10 repelling beads joined by 9 springs into a star with arms of 1, 1, 1, 1, 2 and 3 springs

Classical beads a to j move in three dimensions. Each of the springs ab, bc, cd, ce, cf, cg, ch, hi, ij has the energy r²/2, and each of the 45 pairs of beads adds −ln r, r being their distance. Springs can cross. Enclose the lowest energy E₀.

Bounds are rounded outwards (lower ones down, upper ones up), the best c down, and energies in other dimensions up. Unless stated otherwise, gaps come from the printed bounds, and shares of the gap are rounded so that they add up.

For any w > 0, −ln r ≥ m(w) − wr²/2 with m = (1 + ln w)/2, and equality at w = 1/r². Giving each pair a weight w leaves Σ m(w) plus a quadratic form in the positions, with the matrix Ω = L − L(w), where L is the springs' graph Laplacian and L(w) that of the weights. So Ω ⪰ 0 proves E₀ ≥ Σ m(w).

Equal weights. The degrees are 1, 2, 6, 1, 1, 1, 1, 2, 2, 1, and det(λ − L) = λ(λ − 1)³(λ⁶ − 15λ⁵ + 78λ⁴ − 180λ³ + 187λ² − 77λ + 10). Its lowest nonzero root, 0.24357, must cover the eigenvalue 10w of L(w), so w = 0.02435 (rounded down) and E₀ ≥ −61.10.

Paths. There are 9, 18, 11, 6, 1 pairs at graph distances D = 1, 2, 3, 4, 5. Try w = c/D². By Cauchy–Schwarz a pair's r² is at most D times the sum of r² along a shortest path, so it loads each spring there by c/D, shared equally among such paths. The loads, divided by c, are
ch: 1 + 6/2 + 7/3 + 6/4 + 1/5 = 8.0333
bc: 1 + 6/2 + 6/3 + 2/4 + 1/5 = 6.7
hi: 1 + 2/2 + 6/3 + 6/4 + 1/5 = 5.7
cd ce cf cg: 1 + 5/2 + 2/3 + 1/4 = 4.4167
ab: 1 + 1/2 + 5/3 + 1/4 + 1/5 = 3.6167
ij: 1 + 1/2 + 1/3 + 5/4 + 1/5 = 3.2833
Loads up to 1 keep Ω ⪰ 0, so c ≈ 0.1245. The unrounded c gives m ≈ −0.5418, −1.2349, −1.6404, −1.9281, −2.1512 and E₀ ≥ −58.87. Testing Ω directly allows c = 0.1911, for −49.23.

Free weights. E is convex in the Gram matrix of the beads, so its minimum in 9 dimensions is easy to find, and its unrounded distances give the best w, here rounded down.
pairs | D | r | w | m | r in 3D
ab | 1 | 1.797 | 0.309 | −0.0872 | 1.81
bc | 1 | 2.907 | 0.118 | −0.5685 | 2.96
cd ce cf cg | 1 | 1.855 | 0.29 | −0.1189 | 1.81
ch | 1 | 3.282 | 0.0928 | −0.6887 | 3.32
hi | 1 | 2.458 | 0.165 | −0.4009 | 2.47
ij | 1 | 1.658 | 0.363 | −0.0067 | 1.66
ac | 2 | 4.703 | 0.0452 | −1.0483 | 4.77
bd be bf bg | 2 | 3.534 | 0.08 | −0.7629 | 3.38
bh | 2 | 5.827 | 0.0294 | −1.2634 | 6.28
ci | 2 | 5.740 | 0.0303 | −1.2483 | 5.78
de df dg ef eg fg | 2 | 2.861 | 0.122 | −0.5519 | 2.56–3.62
dh eh fh gh | 2 | 4.024 | 0.0617 | −0.8927 | 3.87
hj | 2 | 4.116 | 0.059 | −0.9151 | 4.12
ad ae af ag | 3 | 5.146 | 0.0377 | −1.1390 | 5.00
ah | 3 | 7.543 | 0.0175 | −1.5228 | 8.09
bi | 3 | 8.203 | 0.0148 | −1.6066 | 8.74
cj | 3 | 7.398 | 0.0182 | −1.5032 | 7.44
di ei fi gi | 3 | 6.310 | 0.0251 | −1.3424 | 6.16
ai | 4 | 9.861 | 0.0102 | −1.7927 | 10.55
bj | 4 | 9.829 | 0.0103 | −1.7878 | 10.40
dj ej fj gj | 4 | 7.910 | 0.0159 | −1.5707 | 7.76
aj | 5 | 11.459 | 0.00761 | −1.9391 | 12.21
Ω has the diagonal 0.46, 1.199, 4.536, 0.124, 0.124, 0.124, 0.124, 1.39, 1.316, 0.478, and exact elimination finds only the positive pivots 0.460, 0.160, 0.384, 0.003, 0.002, 0.002, 0.002, 0.198, 0.02. So E₀ ≥ −43.00. Weights of 14 digits (<0.01 s) give −42.95, and with the best of 150 descents in 3D,
−42.95 ≤ E₀ ≤ −42.72.

Relative to the spring energy, which the virial theorem fixes at 22.5, the gap is 82% with equal weights, 72% with paths, 29% with the best c and 1.0% with free weights. The relaxed optimum spans 5 dimensions (numerically), with Σx² = 112, 9.55, 4.09, 4.09, 4.09 along its principal axes. The trial has Σx² = 124, 6.55, 6.55. Of the gap, from unrounded values, 0.2% is the quadratic form Ω, and the tangents lose 99.8%, led by the rows of de (77.5%), bd (3.3%) and dh (2.6%). The best energies found in 1D (−38.36) and in 2D (−41.79) obey the same bound.